Relaxation rate of a birth–death process with division

A count n = 0, 1, 2, … rises by one at rate b(n) = 4 + 2n (inflow + division) and falls by one at rate d(n) = 0.05n(n − 1)(n − 2) + 0.5n/(n + 1) (three-body loss + Michaelis–Menten removal). Bound the generator's gap Δ, with no cut-off on n.

Bounds are rounded outwards (lower ones down, upper ones up), and the constant B in Hardy's inequality is rounded up. Percentages come from the printed bounds.

For any observable f, the differences f(n+1) − f(n) decay under a tridiagonal matrix whose row n is −d(n), a(n) = b(n) + d(n+1), −b(n+1). Constants drop out, so its lowest level is Δ. A positive trial vector with successive ratios v(n) gives Chen's Barta-type bound Δ ≥ inf κ(n), κ = a(n) − d(n)/v(n−1) − b(n+1)v(n).
With v = 1, κ = (3n⁴ + 6n³ − 43n² − 126n − 70)/[20(n + 1)(n + 2)], and runs −1.75, −23/12, −1.66, −1.075, −11/60, 85/84, …. Its least value is at n = 1, and gives no bound.

From π(n+1)/π(n) = b(n)/d(n+1), the equilibrium π runs 8.7×10⁻⁷, 0.000014, 0.00025, 0.0030, 0.019, 0.065, 0.142, 0.207, 0.217, 0.169, 0.102, 0.049, 0.019, 0.0062, …, with median 8. Hardy's inequality gives Δ ≥ 1/(4B), where B is the largest product of a tail's probability and the resistance Σ1/(πb) between it and the median. From the unrounded π, the largest on each side are 8.69×10⁻⁷ × 300166 for n ≤ 0 and 0.178 × 0.500 for n ≥ 10. So Δ ≥ 1/(4 × 0.261) ≥ 0.957.

To force κ ≥ x, take p(n) = b(n+1)v(n) from the pivots p(n) = a(n) − x − b(n)d(n)/p(n−1):
n | b | d | a | p at x = 3.53, rounded down | at 3.54, up
0 | 4 | 0 | 4.25 | 0.72 | 0.71
1 | 6 | 0.25 | 19/3 | 0.72 | 0.681
2 | 8 | 1/3 | 8.675 | 1.44 | 1.22
3 | 10 | 0.675 | 11.6 | 3.38 | 2.53
4 | 12 | 1.6 | 185/12 | 6.2 | 4.29
5 | 14 | 41/12 | 143/7 | 9.18 | 5.74
6 | 16 | 45/7 | 26.9375 | 12.2 | 5.48
7 | 18 | 10.9375 | 1586/45 | 15.5 | −4.22
8 | 20 | 776/45 | 45.65 | 19.8 | –
9 | 22 | 25.65 | 643/11 | 26.4 | –
10 | 24 | 401/11 | 1775/24 | – | –
As p(9) ≥ b(10), continue with v = 1. Then κ(10 + j) − 3.53 ≥ (15j⁴ + 630j³ + 9332j² + 55951j + 105254)/[100(j + 11)(j + 12)] ≥ 0, so Δ ≥ 3.53. The pivot −4.22 shows that a finite block has a level at or below 3.54, so Δ ≤ 3.54.

The same two tests, with x optimized:
pivots kept | tail v | Δ ≥ | Δ ≤ | width over the best upper bound | seconds
2 | 1 | none | 3.69 | – | 0.1
4 | 1 | none | 3.555 | – | 0.1
6 | 1 | 0.692 | 3.5433 | 81% | 0.1
8 | 1 | 2.89 | 3.5396 | 18% | 0.1
10 | 1 | 3.5334 | 3.5373 | 0.11% | 0.1
12 | 1 | 3.53577 | 3.53614 | 0.010% | 0.1
14 | 1 | 3.53590 | 3.53593 | <0.001% | 0.1

So 3.53590 ≤ Δ ≤ 3.53593, a width of under 0.001% of the upper bound. Hardy reaches 27% of that bound. The test function n has ⟨b⟩/Var n ≈ 19.73/3.289, about 1.70 times that bound (uncertified).